A band-filling lower bound for the attractive Hubbard model on the square lattice of staggered dimers at n = 1/4

Spin-½ electrons move on an infinite two-dimensional lattice with sites A and B in each cell. Each cell's bonds, with the far end's cell offset in brackets, are of three types:
  α (dimers): A–B, with t = 1
  β (between dimers): B–A(1,0), B–A(0,1), with t = 0.3
  γ (between dimers): B–A(1,1), with t = 0.3
Each site has four bonds.

  H = −Σ_bonds t T_ij + Σ_sites U d_i,

with T_ij = Σ_σ (c†_iσ c_jσ + h.c.), n_i = n_i↑ + n_i↓ and d_i = n_i↑ n_i↓. Here U = −3. There are n = 1/4 electrons per site, or 1/2 per cell, and e is the ground-state energy per site. How well does Pauli's principle for the Hubbard operators bound e?

Bounds are rounded outwards (lower ones down, upper ones up). Gaps and percentages come from the printed numbers.

All sites are equivalent, so a ground state averaged over lattice symmetries and spin rotations has ⟨n_iσ⟩ = 1/8. Split c_σ into ξ_σ = c_σ(1 − n_−σ) and η_σ = c_σ n_−σ. Their mean anticommutators are 7/8 and 1/8, with no cross term. On a site Σ_σ η†η = 2d and ξ†η = 0, so for any μ and λ, H − μN is a quadratic form in (ξ, η). Each level ε of the hopping matrix gives it the block [[ε − μ, ε − λ], [ε − λ, ε − μ − 1.5]]. Since 0 ≤ A†A ≤ {A, A†} for any sum A of these operators, the matching block of occupations lies between 0 and diag(7/8, 1/8). Its least energy f is the sum of the negative eigenvalues of that diagonal matrix times the form's block. They solve E² − τE + D = 0, with τ the product's trace and D its determinant. With both spins,
  e ≥ 0.25μ + 2 avg f(ε),
where avg is the mean over the levels.

At wave vector k the levels solve ε² − 1.27 − 0.78 cos k₁ − 0.78 cos k₂ − 0.6 cos(k₁ + k₂) − 0.18 cos(k₁ − k₂) = 0. Let w sum the products of t over the walks of j steps from A to each site. By j:
    1: 1 on B; 0.3 on B(−1,−1), B(−1,0), B(0,−1). Σw² = 1.27.
    2: 1.27 on A; 0.39 on A(−1,0), A(0,−1), A(0,1), A(1,0); 0.3 on A(−1,−1), A(1,1); 0.09 on A(−1,1), A(1,−1). Σw² = 2.4175.
    3: 1.594 on B; 0.915 on B(−1,−1), B(−1,0), B(0,−1); 0.48 on B(0,1), B(1,0); 0.3 on B(1,1); 0.207 on B(−2,−1), B(−1,−2), B(−1,1), B(1,−1); 0.144 on B(−2,0), B(0,−2); 0.09 on B(−2,−2); 0.027 on B(−2,1), B(1,−2). Σw² = 5.825737.
    4: 2.4175 on A; 1.2948 on 4 sites; 1.0662 on A(−1,−1), A(1,1); 0.5328 on A(−1,1), A(1,−1); 0.234 on 4 sites; 0.2061 on 4 sites; 0.09 on A(−2,−2), A(2,2); 0.0702 on 4 sites; 0.0081 on A(−2,2), A(2,−2). Σw² ≈ 15.817.
    5: 3.51424 on B; 2.56833 on 3 sites; 1.74669 on B(0,1), B(1,0); 1.2336 on B(1,1); 1.00413 on 4 sites; 0.77544 on B(−2,0), B(0,−2); 0.55026 on B(−2,−2); 0.2763 on B(0,2), B(2,0); 0.261 on B(1,2), B(2,1); 0.25353 on B(−2,1), B(1,−2); 0.13203 on 4 sites; 0.0972 on B(−3,−2), B(−2,−3); 0.09 on B(2,2); 0.08289 on B(−3,0), B(0,−3); 0.02916 on B(−2,2), B(2,−2); 0.027 on B(−3,−3); 0.02349 on B(−3,1), B(1,−3); 0.00243 on B(−3,2), B(2,−3). Σw² ≈ 45.832.
The moment M_j = avg ε^j is (−1)^j w at the start, and M_2j = Σw². So M_2 = 1.27, M_4 = 2.4175, M_6 = 5.825737 and M_8 ≈ 15.817, and odd ones vanish. Numbers marked ≈ are rounded from exact fractions, which the later steps use.

A site's |t| add up to 1.9, so x = ε/1.9 lies in [−1, 1], and any polynomial p(x) ≤ f there gives a bound. It suffices that p ≤ 0, p ≤ τ and p² − τp + D ≥ 0, which exact root isolation confirms. The mean of x^j is M_j/1.9^j, shown rounded where it is long.
  μ = −2.2, λ = −1.3: τ = ε + 2.0125, D = (21/640)ε − 21/1280, p = −0.126x² + 0.089x − 0.016, and −0.55 + 2(−0.016 − 0.126 × 127/361) gives e ≥ −0.6707.
  μ = −1.8, λ = −0.9: τ = ε + 1.6125, D = (21/640)ε − 189/6400, p = −0.224x⁴ + 0.184x³ − 0.012x² + 0.033x − 0.028, and −0.45 + 2(−0.028 − 0.012 × 127/361 − 0.224 × 0.18550) gives e ≥ −0.5976.
  μ = −1.8, λ = −0.9: τ = ε + 1.6125, D = (21/640)ε − 189/6400, p = −0.035x⁶ + 0.143x⁵ − 0.147x⁴ + 0.046x³ − 0.05x² + 0.061x − 0.02, and −0.45 + 2(−0.02 − 0.05 × 127/361 − 0.147 × 0.18550 − 0.035 × 0.12383) gives e ≥ −0.5884.
For the last, with each entry rounded from its exact value:
ε | τ | D | roots | f | p
−1.9 | −0.288 | −0.092 | −0.479, 0.192 | −0.479 | −0.502
−1.425 | 0.188 | −0.076 | −0.198, 0.385 | −0.198 | −0.200
−0.95 | 0.663 | −0.061 | −0.082, 0.744 | −0.082 | −0.083
−0.475 | 1.138 | −0.045 | −0.038, 1.176 | −0.038 | −0.040
0 | 1.613 | −0.030 | −0.018, 1.631 | −0.018 | −0.020
0.475 | 2.088 | −0.014 | −0.007, 2.094 | −0.007 | −0.008
0.95 | 2.563 | 0.002 | 0.001, 2.562 | 0 | −0.002
1.425 | 3.038 | 0.017 | 0.006, 3.032 | 0 | −0.002
1.9 | 3.513 | 0.033 | 0.009, 3.503 | 0 | −0.002

Upper bounds come from trial states. Uncorrelated sites, filled at random so as to minimize just the on-site terms, have energy −0.375. A BCS state (on-site pair amplitudes up to 0.26) gives e ≤ −0.5338. Separate strips holding 5/6 of the bonds, in matrix-product states of bond dimension 120, give e ≤ −0.5350. A gap is the distance from a lower bound to −0.5350, relative to the energy −0.375 + 0.5350 = 0.1600 gained over the uncorrelated sites.

Higher degrees use longer walks:
highest degree allowed | μ | λ | lower bound | gap | seconds
2 | −2.2 | −1.3 | −0.6707 | 85% | 0.2
4 | −1.8 | −0.9 | −0.5976 | 39% | 0.2
6 | −1.8 | −0.9 | −0.5884 | 33% | 0.2
8 | −1.79 | −0.9 | −0.5859 | 32% | 0.3
12 | −1.79 | −0.89 | −0.5849 | 31% | 0.3
16 | −1.79 | −0.89 | −0.5849 | 31% | 0.5
24 | −1.79 | −0.89 | −0.5848 | 31% | 0.9

Bounding the two parts of H separately gives −0.4054 for the free band (at degree 24) and −0.375 for the on-site term, or −0.7804 together, a gap of 153%. The table's last row closes 80% of that. With λ = μ, so that no multiple of ξ†η = 0 is added to H − μ Σ c†c, degree 24 gives −0.7461 in place of −0.5848.

Anderson's bound instead spreads one cell of H − μN over equivalent terms of an operator h on the sites A00 B00 A01 B01 A10 A11, numbered from 1, and takes its lowest level over all particle numbers. Sites are named by position, so B10 is site B of cell (1,0). The best weights, at μ = −2.4, round to
  h = −0.8 T_12 − 0.2 T_34 − 0.4 T_23 − 0.21 T_25 + 0.01 T_46 − 0.3 T_26 − 0.94 d_1 − 3.64 d_2 − 1.03 d_3 + 0.02 d_4 − 0.16 d_5 − 0.25 d_6 + 0.91 n_1 + 2.61 n_2 + 0.78 n_3 + 0.1 n_4 + 0.16 n_5 + 0.24 n_6.
With 0, 1, 2, … electrons the lowest levels are about 0.000, 0.035, −0.003, 0.05, 0.09, 0.22, 0.25, 0.52, 0.61, 1.04, 1.25, 3.05, 3.60. The proved minimum gives e ≥ [−0.0031 − 2.4 × 0.5]/2 ≥ −0.6016. A separate certificate, not shown, has less rounded coefficients, and its own minimum over all particle numbers gives −0.6011.
Below, U varies, and new upper bounds are from mean-field states.
U | separate parts | degree 24 | cluster | upper bound
−0.75 | −0.4991 | −0.4286 | −0.4936 | −0.4151
−1.5 | −0.5929 | −0.4707 | −0.5195 | −0.4346
−3 | −0.7804 | −0.5848 | −0.6011 | −0.5350
−6 | −1.1554 | −0.8781 | −0.8702 | −0.8385
−12 | −1.9054 | −1.5641 | −1.5578 | −1.5456
The cluster beats the degree-24 bound at U = −6 and −12.

Result: −0.5848 ≤ e ≤ −0.5350, a gap of 31%. The lower bound comes from band filling at degree 24, by a separate certificate that is not shown.